Bazley's projection for a perturbed oscillator in four dimensions

(a) A particle in four dimensions has H = −∇² + V with V = V₀ + P, V₀ = r² and P = r²/(2(r² + 1)) (ħ²/2m = 1). E₀ is its lowest energy. Bound E₀ from below using only matrix elements of 1/P.
(b) As in (a), with P = 2r²/(r² + 1).

Bounds are rounded outwards (lower ones down, upper ones up). Gaps and percentages come from the rounded numbers as printed.

(a) The ground state has no node, so work among radial states. Here ∇²ψ = ψ″ + 3ψ′/r, with weight r³.

With V₀ alone the levels are eₙ = 4n + 4, so E₀ ≥ 4. As P > 0, Cauchy–Schwarz gives P ≥ Σ|φᵢ⟩(M⁻¹)ᵢⱼ⟨φⱼ| over the first few eigenfunctions, with Mᵢⱼ = (φᵢ, φⱼ/P). This leaves all other levels unmoved. Here 1/P = 2 + 2/r². In units of ‖φ₀‖², integrals are averages over e^(−r²), with ⟨rⁿ⁺²⟩/⟨rⁿ⟩ = (n + 4)/2.

Start with φ₀ = e^(−r²/2):
  M₀₀ = ⟨2/r² + 2⟩ = 2 + 2 = 4
The lowest level moves to 4 + 1/4 = 17/4, which is under e₁ = 8 and so bounds E₀.

Add φ₁ = (1 − r²/2)e^(−r²/2), of energy 8 and squared norm 1/2:
  M₀₁ = ⟨2/r² + 1 − r²⟩ = 2 + 1 − 2 = 1
  M₁₁ = ⟨2/r² − 3r²/2 + r⁴/2⟩ = 2 − 3 + 3 = 2
On this span the operator is diag(e) + M⁻¹diag(‖φ‖²) = [[30/7, −1/14], [−1/7, 58/7]]. Its characteristic equation 14E² − 176E + 497 = 0 has no root below 4.283, which is under e₂ = 12 and so bounds E₀.

Add φ₂ = (1 − r² + r⁴/6)e^(−r²/2), of energy 12 and squared norm 1/3:
  M₀₂ = ⟨2/r² − 5r²/3 + r⁴/3⟩ = 2 − 10/3 + 2 = 2/3
  M₁₂ = ⟨2/r² − 1 − 5r²/3 + 7r⁴/6 − r⁶/6⟩ = 2 − 1 − 10/3 + 7 − 4 = 2/3
  M₂₂ = ⟨2/r² − 2 − 4r²/3 + 2r⁴ − 11r⁶/18 + r⁸/18⟩ = 2 − 2 − 8/3 + 12 − 44/3 + 20/3 = 4/3
On this span the operator is diag(e) + M⁻¹diag(‖φ‖²) = [[73/17, −1/17, −1/34], [−2/17, 283/34, −3/34], [−3/34, −9/68, 837/68]]. Its characteristic equation 136E³ − 3390E² + 25980E − 59811 = 0 has no root below 4.292, which is under e₃ = 16 and so bounds E₀.

Upper bound. Take ψ = (1 + r²)φ with φ = e^(−3r²/4), where the prefactor cancels the denominator of P. Averaging over the normalized φ², ⟨rⁿ⁺²⟩/⟨rⁿ⟩ = (n + 4)/3, so ⟨r²⟩ = 4/3, ⟨r⁴⟩ = 8/3 and ⟨r⁶⟩ = 64/9. Then
  norm = ⟨r⁴ + 2r² + 1⟩ = 8/3 + 8/3 + 1 = 19/3
  kinetic = ⟨9r⁶/4 − 3r⁴/2 + r²/4⟩ = 16 − 4 + 1/3 = 37/3
  potential = ⟨r⁶ + 5r⁴/2 + 3r²/2⟩ = 64/9 + 20/3 + 2 = 142/9
and E₀ ≤ (37/3 + 142/9)/(19/3) = 253/57 < 4.439.

So 4.292 ≤ E₀ ≤ 4.439, a gap of 49% of the shift that P causes (0.297). Numerically (uncertified) E₀ ≈ 4.2966. On the same scale the lower bounds 4.000, 4.250, 4.283 and 4.292 miss it by 100%, 16%, 4.6% and 1.5%, and the upper by 48%.

(b) With V₀ alone the levels are eₙ = 4n + 4, so E₀ ≥ 4. Here 1/P = 1/2 + 1/(2r²).

Start with φ₀ = e^(−r²/2):
  M₀₀ = ⟨1/(2r²) + 1/2⟩ = 1/2 + 1/2 = 1
The lowest level moves to 4 + 1 = 5, which is under e₁ = 8 and so bounds E₀.

Add φ₁ = (1 − r²/2)e^(−r²/2), of energy 8 and squared norm 1/2:
  M₀₁ = ⟨1/(2r²) + 1/4 − r²/4⟩ = 1/2 + 1/4 − 1/2 = 1/4
  M₁₁ = ⟨1/(2r²) − 3r²/8 + r⁴/8⟩ = 1/2 − 3/4 + 3/4 = 1/2
On this span the operator is diag(e) + M⁻¹diag(‖φ‖²) = [[36/7, −2/7], [−4/7, 64/7]]. Its characteristic equation 7E² − 100E + 328 = 0 has no root below 5.102, which is under e₂ = 12 and so bounds E₀.

Add φ₂ = (1 − r² + r⁴/6)e^(−r²/2), of energy 12 and squared norm 1/3:
  M₀₂ = ⟨1/(2r²) − 5r²/12 + r⁴/12⟩ = 1/2 − 5/6 + 1/2 = 1/6
  M₁₂ = ⟨1/(2r²) − 1/4 − 5r²/12 + 7r⁴/24 − r⁶/24⟩ = 1/2 − 1/4 − 5/6 + 7/4 − 1 = 1/6
  M₂₂ = ⟨1/(2r²) − 1/2 − r²/3 + r⁴/2 − 11r⁶/72 + r⁸/72⟩ = 1/2 − 1/2 − 2/3 + 3 − 11/3 + 5/3 = 1/3
On this span the operator is diag(e) + M⁻¹diag(‖φ‖²) = [[88/17, −4/17, −2/17], [−8/17, 158/17, −6/17], [−6/17, −9/17, 225/17]]. Its characteristic equation 17E³ − 471E² + 4068E − 10776 = 0 has no root below 5.142, which is under e₃ = 16 and so bounds E₀.

Upper bound. Take ψ = (1 + r²)φ with φ = e^(−r²), where the prefactor cancels the denominator of P. Averaging over the normalized φ², ⟨rⁿ⁺²⟩/⟨rⁿ⟩ = (n + 4)/4, so ⟨r²⟩ = 1, ⟨r⁴⟩ = 3/2 and ⟨r⁶⟩ = 3. Then
  norm = ⟨r⁴ + 2r² + 1⟩ = 3/2 + 2 + 1 = 9/2
  kinetic = ⟨4r⁶⟩ = 12
  potential = ⟨r⁶ + 4r⁴ + 3r²⟩ = 3 + 6 + 3 = 12
and E₀ ≤ (12 + 12)/(9/2) = 16/3 < 5.334.

So 5.142 ≤ E₀ ≤ 5.334, a gap of 16% of the shift that P causes (1.17). Numerically (uncertified) E₀ ≈ 5.1672. On the same scale the lower bounds 4.000, 5.000, 5.102 and 5.142 miss it by 100%, 14%, 5.6% and 2.2%, and the upper by 14%.